Order of two Bloch levels at A in a tetragonal lattice with space group P4/nmm

A particle in the infinite continuum has H = −∇² + V, with

V = −C₁ + 2.5 C₂
C₁ = sin x sin z + sin y sin z
C₂ = sin x sin y cos z

The coordinates are the phases bᵢ·r of the cell's reciprocal basis, so ∇² = ∂x² + ∂y² + 1.5∂z², with energies in units of ħ²b₁²/2m. Reciprocal vectors G = (h, j, l) have integer entries, and |G|² = h² + j² + 1.5l².

At Bloch vector k = (1/2, 1/2, 1/2), sector A is even under (x, y, z) → (x + π, y + π, −z) and (−y + π, −x + π, z), and odd under (y, x, z). Sector B is even under (y, x, z) and (x + π, y + π, −z), and odd under (−y + π, −x + π, z). Bound their lowest levels, E_A and E_B, and Δ = E_B − E_A.

Bounds are rounded outwards (lower ones down, upper ones up). Percentages and bounds on Δ come from the printed numbers.

Term by term V ≥ −(1×2 + 2.5×1) = −4.5, and subdividing the cell proves V ≥ v = −3.21.

Sector A has symmetrized waves of kinetic energy 0.875, 2.875, 2.875, …, of which 14 are needed.

function | kinetic energy t | mean square
f₁ = sin(x/2 − y/2) cos(z/2) | 0.875 | 1/4
f₂ = sin(3x/2 + y/2) cos(z/2) − sin(x/2 + 3y/2) cos(z/2) | 2.875 | 1/2
f₃ = cos(3x/2 − y/2) sin(z/2) − cos(x/2 − 3y/2) sin(z/2) | 2.875 | 1/2
f₄ = sin(x/2 − y/2) cos(3z/2) | 3.875 | 1/4
f₅ = sin(3x/2 − 3y/2) cos(z/2) | 4.875 | 1/4
f₆ = sin(3x/2 + y/2) cos(3z/2) − sin(x/2 + 3y/2) cos(3z/2) | 5.875 | 1/2
f₇ = cos(3x/2 − y/2) sin(3z/2) − cos(x/2 − 3y/2) sin(3z/2) | 5.875 | 1/2
f₈ = cos(5x/2 + y/2) sin(z/2) − cos(x/2 + 5y/2) sin(z/2) | 6.875 | 1/2
f₉ = sin(5x/2 − y/2) cos(z/2) + sin(x/2 − 5y/2) cos(z/2) | 6.875 | 1/2
f₁₀ = sin(3x/2 − 3y/2) cos(3z/2) | 7.875 | 1/4
f₁₁ = sin(5x/2 + 3y/2) cos(z/2) − sin(3x/2 + 5y/2) cos(z/2) | 8.875 | 1/2
f₁₂ = cos(5x/2 + y/2) sin(3z/2) − cos(x/2 + 5y/2) sin(3z/2) | 9.875 | 1/2
f₁₃ = sin(5x/2 − y/2) cos(3z/2) + sin(x/2 − 5y/2) cos(3z/2) | 9.875 | 1/2
f₁₄ = sin(5x/2 + 3y/2) cos(3z/2) − sin(3x/2 + 5y/2) cos(3z/2) | 11.875 | 1/2

C₁f₁ = −(1/4) f₃ − (1/4) f₇
C₂f₁ = −(1/8) f₁ − (1/8) f₂ − (1/8) f₄ + (1/8) f₅ − (1/8) f₆ + (1/8) f₁₀
Vf₁ = −0.3125 f₁ − 0.3125 f₂ + 0.25 f₃ − 0.3125 f₄ + 0.3125 f₅ − 0.3125 f₆ + 0.25 f₇ + 0.3125 f₁₀
C₁f₂ = (1/4) f₃ + (1/4) f₇ − (1/4) f₈ − (1/4) f₁₂
C₂f₂ = −(1/4) f₁ − (1/8) f₂ − (1/4) f₄ − (1/8) f₆ + (1/8) f₉ − (1/8) f₁₁ + (1/8) f₁₃ − (1/8) f₁₄
Vf₂ = −0.625 f₁ − 0.3125 f₂ − 0.25 f₃ − 0.625 f₄ − 0.3125 f₆ − 0.25 f₇ + 0.25 f₈ + 0.3125 f₉ − 0.3125 f₁₁ + 0.25 f₁₂ + 0.3125 f₁₃ − 0.3125 f₁₄

So f₁ has energy θ = 0.875 − 0.3125 = 0.5625, and squared couplings (after normalization) w₂ = 0.3125²×2 = 0.1953125, w₃ = 0.25²×2 = 0.125, w₄ = 0.3125² = 25/256, w₅ = 0.3125² = 25/256, w₆ = 0.3125²×2 = 0.1953125, w₇ = 0.25²×2 = 0.125 and w₁₀ = 0.3125² = 25/256. Orthogonal to f₁ and f₂, H ≥ t + v ≥ 2.875 − 3.21 = −0.335. So E = −0.5 is a lower bound if the Schur complement of H − E on f₁ and f₂ is nonnegative. Each other function lowers that by at most the product of its couplings over t + v − E, which leaves 1/4 × [[a, b], [b, c]], with
a = 1.0625 − 0.125/0.165 − (25/256)/1.165 − (25/256)/2.165 − 0.3203125/3.165 − (25/256)/5.165 ≥ 0.055
c = 6.125 − 0.125/0.165 − 0.390625/1.165 − 0.3203125/3.165 − 0.3203125/4.165 − 0.1953125/6.165 − 0.3203125/7.165 − 0.1953125/9.165 ≥ 4.756
|b| = |−0.625 + 0.125/0.165 − 0.1953125/1.165 − 0.0703125/3.165| ≤ 0.058
As a > 0 and ac ≥ b², E_A ≥ −0.5. From above, f₁ + u f₂ has energy (0.5625 − 1.25 u + 5.125 u²)/(1 + 2 u²), and u = 0.15 gives E_A ≤ 0.47.

Sector B starts at t = 0.875, 2.875, 2.875, …, of which 14 are needed.

function | t | mean square
g₁ = cos(x/2 + y/2) sin(z/2) | 0.875 | 1/4
g₂ = sin(3x/2 + y/2) cos(z/2) + sin(x/2 + 3y/2) cos(z/2) | 2.875 | 1/2
g₃ = cos(3x/2 − y/2) sin(z/2) + cos(x/2 − 3y/2) sin(z/2) | 2.875 | 1/2
g₄ = cos(x/2 + y/2) sin(3z/2) | 3.875 | 1/4
g₅ = cos(3x/2 + 3y/2) sin(z/2) | 4.875 | 1/4
g₆ = sin(3x/2 + y/2) cos(3z/2) + sin(x/2 + 3y/2) cos(3z/2) | 5.875 | 1/2
g₇ = cos(3x/2 − y/2) sin(3z/2) + cos(x/2 − 3y/2) sin(3z/2) | 5.875 | 1/2
g₈ = cos(5x/2 + y/2) sin(z/2) + cos(x/2 + 5y/2) sin(z/2) | 6.875 | 1/2
g₉ = sin(5x/2 − y/2) cos(z/2) − sin(x/2 − 5y/2) cos(z/2) | 6.875 | 1/2
g₁₀ = cos(3x/2 + 3y/2) sin(3z/2) | 7.875 | 1/4
g₁₁ = cos(5x/2 − 3y/2) sin(z/2) + cos(3x/2 − 5y/2) sin(z/2) | 8.875 | 1/2
g₁₂ = cos(5x/2 + y/2) sin(3z/2) + cos(x/2 + 5y/2) sin(3z/2) | 9.875 | 1/2
g₁₃ = sin(5x/2 − y/2) cos(3z/2) − sin(x/2 − 5y/2) cos(3z/2) | 9.875 | 1/2
g₁₄ = cos(5x/2 − 3y/2) sin(3z/2) + cos(3x/2 − 5y/2) sin(3z/2) | 11.875 | 1/2

C₁g₁ = (1/4) g₂ − (1/4) g₆
C₂g₁ = (1/8) g₁ − (1/8) g₃ − (1/8) g₄ + (1/8) g₅ + (1/8) g₇ − (1/8) g₁₀
Vg₁ = 0.3125 g₁ − 0.25 g₂ − 0.3125 g₃ − 0.3125 g₄ + 0.3125 g₅ + 0.25 g₆ + 0.3125 g₇ − 0.3125 g₁₀
C₁g₃ = (1/4) g₂ − (1/4) g₆ + (1/4) g₉ − (1/4) g₁₃
C₂g₃ = −(1/4) g₁ + (1/8) g₃ + (1/4) g₄ − (1/8) g₇ + (1/8) g₈ − (1/8) g₁₁ − (1/8) g₁₂ + (1/8) g₁₄
Vg₃ = −0.625 g₁ − 0.25 g₂ + 0.3125 g₃ + 0.625 g₄ + 0.25 g₆ − 0.3125 g₇ + 0.3125 g₈ − 0.25 g₉ − 0.3125 g₁₁ − 0.3125 g₁₂ + 0.25 g₁₃ + 0.3125 g₁₄

Here θ = 0.875 + 0.3125 = 1.1875, and w₂ = 0.25²×2 = 0.125, w₃ = 0.3125²×2 = 0.1953125, w₄ = 0.3125² = 25/256, w₅ = 0.3125² = 25/256, w₆ = 0.25²×2 = 0.125, w₇ = 0.3125²×2 = 0.1953125 and w₁₀ = 0.3125² = 25/256. Keeping g₁ and g₃, with E = −0.46 below 2.875 − 3.21:
a = 1.6475 − 0.125/0.125 − (25/256)/1.125 − (25/256)/2.125 − 0.3203125/3.125 − (25/256)/5.125 ≥ 0.393
c = 7.295 − 0.125/0.125 − 0.390625/1.125 − 0.3203125/3.125 − 0.3203125/4.125 − 0.1953125/6.125 − 0.3203125/7.125 − 0.1953125/9.125 ≥ 5.669
|b| = |−0.625 − 0.125/0.125 + 0.1953125/1.125 + 0.0703125/3.125| ≤ 1.429
As a > 0 and ac ≥ b², E_B ≥ −0.46. From above, g₁ + u g₃ has energy (1.1875 − 1.25 u + 6.375 u²)/(1 + 2 u²), and u = 0.15 gives E_B ≤ 1.10.

So far −0.93 ≤ Δ ≤ 1.6, which leaves the order open. Now let P project on a sector's n functions of least kinetic energy, listed above or not. Ritz's upper bound ignores the rest. Schur's lower bound keeps the couplings to them, but lowers V to −3.21 among them. Aronszajn's lowers W = V + 3.21 ≥ 0 to WP(PWP)⁻¹PW, and also bounds the second level, which Temple's inequality needs.

sector | n | Ritz (upper) | Schur | Aronszajn | Temple | (upper − best lower)/splitting | time
A | 1 | 0.57 | −0.66 | −0.55 | no bound | 191% | 5 ms
A | 3 | 0.43 | 0.00 | 0.07 | −1.48 | 61% | 5 ms
A | 7 | 0.317 | 0.275 | 0.277 | 0.202 | 6.8% | 5 ms
A | 19 | 0.29214 | 0.29126 | 0.29128 | 0.28622 | 0.15% | 6 ms
A | 46 | 0.2914425 | 0.2914383 | 0.2914383 | 0.2913889 | 0.00072% | 10 ms
B | 1 | 1.19 | −0.55 | −0.45 | no bound | 279% | 5 ms
B | 3 | 1.03 | 0.35 | 0.45 | no bound | 99% | 5 ms
B | 7 | 0.900 | 0.864 | 0.866 | 0.821 | 5.8% | 5 ms
B | 19 | 0.8798 | 0.8785 | 0.8785 | 0.8727 | 0.22% | 6 ms
B | 46 | 0.8787907 | 0.8787838 | 0.8787839 | 0.8787151 | 0.0012% | 10 ms

Hence 0.5873414 ≤ Δ ≤ 0.5873524, and A is lower. Among all the levels at this k (uncertified), E_A is shared by bands 3 and 4 and E_B is shared by bands 5 and 6.

First-order perturbation theory gives Δ = 0.625. Second order gives 0.5625 − 0.3203125/2 − (25/256)/3 − (25/256)/4 − 0.3203125/5 − (25/256)/7 ≈ 0.2674 for A, which is provably too low, by about 4.1% of |Δ|. For B it gives 1.1875 − 0.3203125/2 − (25/256)/3 − (25/256)/4 − 0.3203125/5 − (25/256)/7 ≈ 0.8924, which is provably too high, by about 2.3% of |Δ|.

Against E_A ≈ 0.2914, at n = 7 the Ritz value, 0.3164, is 0.0250 too high and the Schur bound, 0.2757, is 0.0157 too low. The omitted part of the state has mean kinetic energy 8.0 and mean potential −0.5 (uncertified), where the bound assumes −3.21. Giving every omitted function the least of their kinetic energies, 6.875, makes the Schur bound 0.2605, which multiplies its error by 2.0. Using the floor −4.5 instead makes the Schur bound 0.2580, which multiplies its error by 2.1.